Is there a complete gap above band 1 of a rectangular lattice with plane group pm?

An atom in the infinite continuum has H = −∇² + V with

V = −0.6 cos y − sin y − 0.8 cos x sin y.

The coordinates are the phases bᵢ·r of the cell's reciprocal basis, so ∇² = ∂x² + 0.75∂y², with energies in units of ħ²b₁²/2m. Reciprocal vectors G = (h, j) have integer entries, and |G|² = h² + 0.75j². Bound Δ = min E₂(k) − max E₁(k), over the whole Brillouin zone of the primitive cell.

Bounds are rounded outwards (lower ones down, upper ones up), and squared distances are rounded up. Percentages and bounds on Δ come from the printed numbers, unless marked “before rounding” or “by slope”.

Term by term V ≥ −(0.6×1 + 1×1 + 0.8×1) = −2.4, and subdividing the cell proves V ≥ v = −1.9. Treated as separate oscillators (uncertified), the wells give Δ ≈ 1.2.

well at (in units of π) | per primitive cell | V | curvatures κ | quanta √(2κ) | lowest level
(0, 0.40) | 1 | −1.90 | 0.759, 1.42 | 1.23, 1.69 | −0.44

Symmetry and time reversal leave 1/4 of the zone, a quadrilateral with corners Γ = (0, 0), Y = (0, 1/2), X = (1/2, 0) and S = (1/2, 1/2), where |k|² ≤ 7/16. Plane waves up to a cutoff give upper bounds. On the rest H(k) ≥ d(G) = (|G| − |k|max)² − 1.9. If every d exceeds 0.5, subtracting Σ V|G⟩⟨G|V/(d − 0.5) over them (Schur) gives a lower matrix, whose levels below 0.5 are lower bounds at every k. Where a coarse search puts the edges, the two matrices give:

G² up to | waves | least d | E₁ at S | E₂ at X
3 | 11 | (√4 − 0.661)² − 1.9 ≈ −0.1 | ≤ −0.527, no lower bound | ≤ −0.103, no lower bound
6.75 | 23 | (√7 − 0.661)² − 1.9 ≈ 2.0 | [−0.617, −0.596] | [−0.1383, −0.1289]
13 | 51 | (√15.75 − 0.661)² − 1.9 ≈ 9.0 | [−0.603736, −0.603721] | [−0.131582, −0.131577]

With 51 waves, the symmetry points and corners show that Δ ≤ −0.131 + 0.604 = 0.473:

k | levels for V = 0 | E₁ | E₂
Γ | 0, 3/4 (×2) | [−0.694, −0.693] | [0.355, 0.356]
Y | 3/16 (×2) | [−0.688, −0.687] | [0.316, 0.317]
X | 1/4 (×2) | [−0.608, −0.607] | [−0.132, −0.131]
S | 7/16 (×4) | [−0.604, −0.603] | [−0.115, −0.114]

In between, use that H(k) − |k|² is affine in k. Cut the domain into six cells and freeze the lowest state of each centre. Its energy is at least E₁ and convex in k, so the corners prove E₁ ≤ −0.541:

corners | top Ritz value there
Γ, Y, (1/4, 1/4) | −0.645, −0.636, −0.640
Γ, (1/4, 0), (1/4, 1/4) | −0.676, −0.647, −0.629
(1/4, 0), X, (1/4, 1/4) | −0.644, −0.557, −0.626
(1/4, 1/4), Y, (1/4, 1/2) | −0.628, −0.669, −0.641
(1/4, 1/4), (1/4, 1/2), S | −0.624, −0.638, −0.553
(1/4, 1/4), X, S | −0.614, −0.547, −0.541

For E₂, cut the domain afresh, and in each cell add to the lower matrix a large multiple of the projector on the centre's lowest state. That has rank one, so the least eigenvalue μ is still at most E₂. For any point c, μ − |k − c|² is concave in k, so its least value at the corners bounds the whole cell. With rounded entries this gives E₂ ≥ −0.185:

corners | μ there | c | squared distance to c | least difference
Γ, Y, (1/4, 1/4) | 0.340, 0.288, 0.028 | (1/4, 1/4) | 0.110, 0.110, 0 | 0.028
Γ, (1/4, 0), (1/4, 1/4) | 0.353, 0.028, 0.034 | (0.25, 0.11) | 0.072, 0.010, 0.015 | 0.018
(1/4, 0), X, (1/4, 1/4) | 0.024, −0.175, 0.031 | X | 0.063, 0, 0.110 | −0.175
(1/4, 1/4), Y, (1/4, 1/2) | 0.035, 0.312, 0.042 | (0.25, 0.36) | 0.010, 0.078, 0.015 | 0.025
(1/4, 1/4), (1/4, 1/2), S | 0.030, 0.039, −0.158 | S | 0.110, 0.063, 0 | −0.158
(1/4, 1/4), X, S | 0.001, −0.145, −0.129 | (0.5, 0.23) | 0.063, 0.040, 0.055 | −0.185

Conversely, E₁ ≥ −0.603736 at S and E₂ ≤ −0.131577 at X, so Δ ≤ 0.472159. The slack is the distance to that, as a share of its size. Now bisect the worst cell repeatedly, each half keeping its parent's bound if that is better. Here the corner values and distances aren't rounded. For comparison, the last column uses only that √(E + 1.9) has slope at most 1 in k, with at least as many cells.

cells | max E₁ ≤ | min E₂ ≥ | Δ ≥ | slack | time | Δ ≥, by slope
2 + 2 | −0.472 | −0.217 | 0.255 | 46% | 9 ms | −1.223
6 + 6 | −0.541 | −0.184 | 0.357 | 24% | 36 ms | −0.581
24 + 24 | −0.5966 | −0.1344 | 0.4622 | 2.1% | 0.2 s | 0.033
100 + 100 | −0.603686 | −0.131582 | 0.472104 | 0.012% | 0.7 s | 0.294

So 0.472104 ≤ Δ ≤ 0.472159, and the gap is complete. Before rounding, the cutoff's uncertainty in the two levels behind the upper bound makes up 34% of this interval. Discarding the cells whose bounds rule them out puts the maximum within 0.14 of S and the minimum within 0.0087 of X, up to symmetry, so the gap is indirect. The oscillator estimate is about 2.5 times the gap.

The same proof at other depths gives:

V scaled by | max E₁ | min E₂ | Δ
0.25 | [0.223, 0.225] | [0.217, 0.220] | [−0.008, −0.003]
0.5 | [−0.028, −0.027] | [0.134, 0.136] | [0.161, 0.164]
0.75 | [−0.306, −0.305] | [0.013, 0.015] | [0.318, 0.321]
1 | [−0.603736, −0.603686] | [−0.131582, −0.131577] | [0.472104, 0.472159]

The gap opens between 0.25 and 0.5 times this depth.